A Schur complement for Rydberg atoms with blockade on a pentagonal prism

The bonds ⟨ij⟩ are 1–2, 1–5, 1–6, 2–3, 2–7, 3–4, 3–8, 4–5, 4–9, 5–10, 6–7, 6–10, 7–8, 8–9, 9–10. Each atom is 0 or 1 (excited, at energy δ), and bonded atoms are never both excited. Each allowed flip has amplitude −g. Enclose the lowest eigenvalue E₀ for
  (a) g = 1; δ = 4
  (b) g = 1; δ = 2
  (c) g = 1; δ = −4

Bounds, including intermediate ones, are rounded outwards (lower ones down, upper ones up). Percentages come from the rounded numbers as printed.

(a) No off-diagonal element is positive, so by Perron–Frobenius some ground state is nonnegative and has every symmetry. Up to the site permutations (1 10 4 8 2 6 5 9 3 7) and (1 4)(2 3)(6 9)(7 8), the amplitudes (with their weights) are ψ₁ on 0000000000 (1), ψ₂ on 1000000000 (10), ψ₃ on 1010000000 (10), ψ₄ on 1000001000 (10), ψ₅ on 1000000100 (10), ψ₆ on 1010001000 (10), ψ₇ on 1010000010 (20), ψ₈ on 1010001010 (10). The weight w counts the configurations that share an amplitude. H is symmetric for the squared norm Σ wψ², and ⟨H⟩ = Σ wψ(Hψ)/Σ wψ². On the amplitudes, H acts as
  (Hψ)₁ = −10ψ₂
  (Hψ)₂ = −ψ₁ + 4ψ₂ − 2ψ₃ − 2ψ₄ − 2ψ₅
  (Hψ)₃ = −2ψ₂ + 8ψ₃ − ψ₆ − 2ψ₇
  (Hψ)₄ = −2ψ₂ + 8ψ₄ − 2ψ₆ − 2ψ₇
  (Hψ)₅ = −2ψ₂ + 8ψ₅ − 2ψ₇
  (Hψ)₆ = −ψ₃ − 2ψ₄ + 12ψ₆ − 2ψ₈
  (Hψ)₇ = −ψ₃ − ψ₄ − ψ₅ + 12ψ₇ − ψ₈
  (Hψ)₈ = −2ψ₆ − 2ψ₇ + 16ψ₈

Single out ψ₁, which has the lowest diagonal entry. Call its index a, and write Hₐₖ for the coefficient of ψₖ in (Hψ)ₐ. The block Q of the other amplitudes has no positive off-diagonal element. So for any positive vector u, it exceeds the diagonal matrix of the ratios dₖ = (Qu)ₖ/uₖ by a sum of squares. Eliminating those amplitudes then proves H ≥ E, if E is below every dₖ and Σₖ HₐₖHₖₐ/(dₖ − E) ≤ Hₐₐ − E. With u = (1, …, 1) the ratios are −2, 3, 2, 4, 7, 8, 12, and E = −4.39 passes:
  10/(−2 + 4.39) ≤ 4.1842 ≤ 4.39.

With u = (3, 1, 1, 1, 1, 1, 1) the ratios are 2, −1, −2, 0, 7, 8, 12, and E = −2.32 passes:
  10/(2 + 2.32) ≤ 2.3149 ≤ 2.32.

For an upper bound, ψ = (24, 5, 1, 1, 1, 0, 0, 0) has Hψ = (−50, −10, −2, −2, −2, −3, −3, 0) and ⟨H⟩ = (−1200 − 500 − 20 − 20 − 20)/(576 + 250 + 10 + 10 + 10) = −220/107 ≤ −2.0560. Second-order perturbation theory, Hₐₐ − Σₖ HₐₖHₖₐ/(Hₖₖ − Hₐₐ), gives −5/2 = −2.5, provably too low.

Hence −2.32 ≤ E₀ ≤ −2.0560, a gap of 13% of the trial energy's depth below the best unsymmetrized configuration (at 0). Numerically (uncertified) E₀ ≈ −2.0803, so the lower bound has 91% of the slack.

(b) Now
  (Hψ)₁ = −10ψ₂
  (Hψ)₂ = −ψ₁ + 2ψ₂ − 2ψ₃ − 2ψ₄ − 2ψ₅
  (Hψ)₃ = −2ψ₂ + 4ψ₃ − ψ₆ − 2ψ₇
  (Hψ)₄ = −2ψ₂ + 4ψ₄ − 2ψ₆ − 2ψ₇
  (Hψ)₅ = −2ψ₂ + 4ψ₅ − 2ψ₇
  (Hψ)₆ = −ψ₃ − 2ψ₄ + 6ψ₆ − 2ψ₈
  (Hψ)₇ = −ψ₃ − ψ₄ − ψ₅ + 6ψ₇ − ψ₈
  (Hψ)₈ = −2ψ₆ − 2ψ₇ + 8ψ₈

Single out ψ₁. With u = (4, 2, 2, 2, 1, 1, 1) the ratios are −1, −3/2, −2, −1, −2, −1, 4, and E = −3.75 passes:
  10/(−1 + 3.75) ≤ 3.6364 ≤ 3.75.

With u = (12, 5, 5, 4, 2, 2, 1) the ratios are −1/3, −2, −12/5, −3, −5/2, −3/2, 0, and E = −3.34 passes:
  10/(−1/3 + 3.34) ≤ 3.3260 ≤ 3.34.

For an upper bound, ψ = (28, 9, 3, 3, 3, 1, 1, 0) has Hψ = (−90, −28, −9, −10, −8, −3, −3, −4) and ⟨H⟩ = (−2520 − 2520 − 270 − 300 − 240 − 30 − 60)/(784 + 810 + 90 + 90 + 90 + 10 + 20) = −2970/947 ≤ −3.1362. Second-order perturbation theory gives −5, provably too low.

Hence −3.34 ≤ E₀ ≤ −3.1362, a gap of 6.5% of the trial energy's depth below the best unsymmetrized configuration (at 0). Numerically E₀ ≈ −3.1466, so the lower bound has 95% of the slack.

(c) Now
  (Hψ)₁ = −10ψ₂
  (Hψ)₂ = −ψ₁ − 4ψ₂ − 2ψ₃ − 2ψ₄ − 2ψ₅
  (Hψ)₃ = −2ψ₂ − 8ψ₃ − ψ₆ − 2ψ₇
  (Hψ)₄ = −2ψ₂ − 8ψ₄ − 2ψ₆ − 2ψ₇
  (Hψ)₅ = −2ψ₂ − 8ψ₅ − 2ψ₇
  (Hψ)₆ = −ψ₃ − 2ψ₄ − 12ψ₆ − 2ψ₈
  (Hψ)₇ = −ψ₃ − ψ₄ − ψ₅ − 12ψ₇ − ψ₈
  (Hψ)₈ = −2ψ₆ − 2ψ₇ − 16ψ₈

Single out ψ₈. With u = (1, …, 1) the ratios are −10, −11, −13, −14, −12, −15, −15, and E = −18 passes:
  4/(−15 + 18) + 2/(−15 + 18) ≤ 2.0000 ≤ −16 + 18 = 2.

With u = (1, 1, 2, 2, 1, 5, 3) the ratios are −10, −15, −29/2, −17, −16, −66/5, −41/3, and E = −17.47 passes:
  4/(−66/5 + 17.47) + 2/(−41/3 + 17.47) ≤ 1.4627 ≤ −16 + 17.47 = 1.47.

For an upper bound, ψ = (1, 1, 2, 3, 1, 9, 5, 20) has Hψ = (−10, −17, −37, −54, −20, −156, −86, −348) and ⟨H⟩ = (−10 − 170 − 740 − 1620 − 200 − 14040 − 8600 − 69600)/(1 + 10 + 40 + 90 + 10 + 810 + 500 + 4000) ≤ −17.3924. Second-order perturbation theory gives −16 − 1 − 1/2 = −17.5, provably too low.

Hence −17.47 ≤ E₀ ≤ −17.3924, a gap of 5.6% of the trial energy's depth below the best unsymmetrized configuration (at −16). Numerically E₀ ≈ −17.3960, so the lower bound has 95% of the slack.